¹³⁹La in the g7/2–d5/2–d3/2–h11/2–s1/2 shell model with pairing and quadrupole forces

¹³⁹La is modelled as seven protons outside an inert ¹³²Sn core, in the finite basis of the orbits 0g7/2, 1d5/2, 1d3/2, 0h11/2 and 2s1/2 at ε = 0, 1, 2.4, 2.8 and 3 MeV. They interact only through pairing of time-reversed states, with G = 0.15 MeV (so that a J = 0 pair in one orbit gains (j + ½)G), and the force −0.03 MeV·(r₁r₂/b²)² P₂(cos θ₁₂) between distinct nucleons, for oscillator orbitals of length b. Bound the ground-state energy E, the lowest of 215,897 levels.

Bounds are rounded outwards (lower ones down, upper ones up). Gaps come from the printed numbers, and each set of other percentages is rounded to sum to 100%, counting any unlisted rest.

Some diagonal elements of the interaction V, in MeV:
g7/2–g7/2, J = 0, 2, 4, 6: −0.82, −0.10, 0.07, 0.07
g7/2–d5/2, J = 1…6: −0.18, −0.09, 0.03, 0.09, 0.10, −0.08
g7/2–d3/2, J = 2…5: −0.13, 0.06, 0.05, 0.08
d5/2–d5/2, J = 0, 2, 4: −0.66, −0.02, 0.10
d5/2–d3/2, J = 1…4: −0.13, −0.01, 0.15, −0.03
d3/2–d3/2, J = 0, 2: −0.48, 0.11
Between J = 0 pairs in g7/2, d5/2, d3/2, h11/2, s1/2, V ≈ [−0.82, −0.54, −0.62, −0.73, −0.30; −0.54, −0.66, −0.43, −0.64, −0.55; −0.62, −0.43, −0.48, −0.52, −0.45; −0.73, −0.64, −0.52, −1.21, −0.37; −0.30, −0.55, −0.45, −0.37, −0.15].

Average over all determinants of (g7/2)⁷. Pair counts times means of the unrounded V are 21·0.0094 for g7/2–g7/2. With Σε = 0, this centroid gives E ≤ 0.20.

H is the sum over 21 pairs of V + (ε₁ + ε₂)/6, whose lowest eigenvalues are at least −2.324 (J = 0⁺), −0.156 (J = 2⁺), −0.074 (J = 0⁺) and −0.058 (J = 1⁺). So E ≥ 21·(−2.324) ≥ −48.81. By Sasaki's bound one pair state holds at most (7 − 1)/2 = 3 pairs, so filling the multiplets gives E ≥ 3·(−2.324) + 15·(−0.156) + 3·(−0.074) ≥ −9.54.

Minimizing ⟨H⟩ over two-body density matrices that obey necessary conditions gives a lower bound. Coupled to good angular momentum, the matrix has 160 entries. D, Q and G require ⟨O†O⟩ ≥ 0 for O = aa, a†a† and a†a, and T1 and T2 require ⟨O†O + OO†⟩ ≥ 0 for a†a†a† and a†a†a, in blocks labelled by the rank and parity of O. Where a row's optimum clearly violates a block not yet imposed, one is named.
conditions | blocks, largest size | E ≥ | gap | violated eigenvalue | time
D | 17, 9 | −48.79 | 4951% | G(1⁺): −1.6 | 80 ms
DQ | 34, 9 | −48.79 | 4951% | G(1⁺): −1.6 | 0.1 s
DG | 37, 14 | −2.20 | 147% | T2(3/2⁺): −0.085 | 0.2 s
DQG | 54, 14 | −2.20 | 147% | T2(3/2⁺): −0.085 | 0.2 s
+T1 | 81, 37 | −2.19 | 146% | T2(3/2⁺): −0.066 | 2 s
+T2 | 112, 118 | −1.86 | 112% | – | 24 s
From above, Hartree–Fock (0.3 s) gives 0.19 and diagonalization in the better parity sector (108,297 states, 13 s) gives −0.77. So −1.86 ≤ E ≤ −0.77 MeV, with the lower bound from the +T2 row, whose own certificate isn't printed. Gaps to that upper bound are shares of 0.97 MeV, the trial state's gain below the centroid.

In the trial state, the DQG certificate's squares make up its gap of 1.43 MeV (G 77%, D 23%). Of its 20 G blocks, these matter most. Listed, from unrounded values, are the lowest eigenvalue at the DQ optimum, the MeV lost if the block is dropped, its squares' value in the trial state, and the main transitions in its leading square.
block | eigenvalue | loss | value | transitions
(3⁺) | −1.57 | 0.56 | 0.33 | 88% h11/2→h11/2
(1⁺) | −1.57 | 0.36 | 0.33 | 77% h11/2→h11/2, 14% g7/2→g7/2, 6% d5/2→d5/2
(2⁺) | −1.40 | 0.23 | 0.14 | 39% d5/2→g7/2, 31% d3/2→g7/2, 11% s1/2→d3/2
(5⁺) | −1.57 | 0.16 | 0.12 | 63% d3/2→g7/2, 29% g7/2→g7/2, 4% g7/2→d3/2
(4⁺) | −1.40 | 0.059 | 0.08 | 44% s1/2→g7/2, 17% d3/2→d5/2, 17% d5/2→g7/2
(3⁻) | −1.04 | 0.021 | 0.02 | 61% h11/2→d5/2, 34% h11/2→g7/2, 4% d5/2→h11/2
(4⁻) | −1.04 | 0.016 | 0.03 | 45% h11/2→d3/2, 33% h11/2→g7/2, 12% d3/2→h11/2
(5⁻) | −1.04 | 0.010 | 0.02 | 46% h11/2→g7/2, 39% h11/2→d3/2, 13% d3/2→h11/2

The orbits' occupations (uncertified), and the number of pairs in the fullest J = 0 state, with I the total spin:
optimum | g7/2 | d5/2 | d3/2 | h11/2 | s1/2 | pairs | ⟨I²⟩
DQ | 2.51 | 1.49 | 0.88 | 1.70 | 0.42 | 21.00 | −584.8
DQG | 4.83 | 1.43 | 0.29 | 0.33 | 0.11 | 2.14 | 0.1
+T1 | 4.86 | 1.39 | 0.29 | 0.34 | 0.11 | 2.13 | 0.1
+T2 | 5.15 | 1.27 | 0.21 | 0.28 | 0.08 | 2.07 | 0.4
Hartree–Fock | 6.99 | 0.01 | 0.004 | 0 | <0.001 | 0.75 | 15.8
diagonalization | 5.52 | 1.08 | 0.14 | 0.20 | 0.06 | 1.44 | 15.8
The +T2 optimum is still no state, as an odd number of nucleons has ⟨I²⟩ ≥ 3/4.

The lowest level of each of these spins, with the same H, has these two lower bounds and upper bound:
I | DQG | +T2 | E ≤
1/2 | −2.19 | −1.85 | 0.31
3/2 | −2.16 | −1.82 | 0.47
5/2 | −2.11 | −1.75 | −0.64
7/2 | −2.03 | −1.64 | −0.77
9/2 | −1.93 | −1.49 | 0.50
11/2 | −1.80 | −1.31 | 0.70
13/2 | −1.65 | −1.08 | 0.72
These figures can't order I = 1/2, 3/2, 5/2, 9/2, 11/2 or 13/2 against I = 7/2.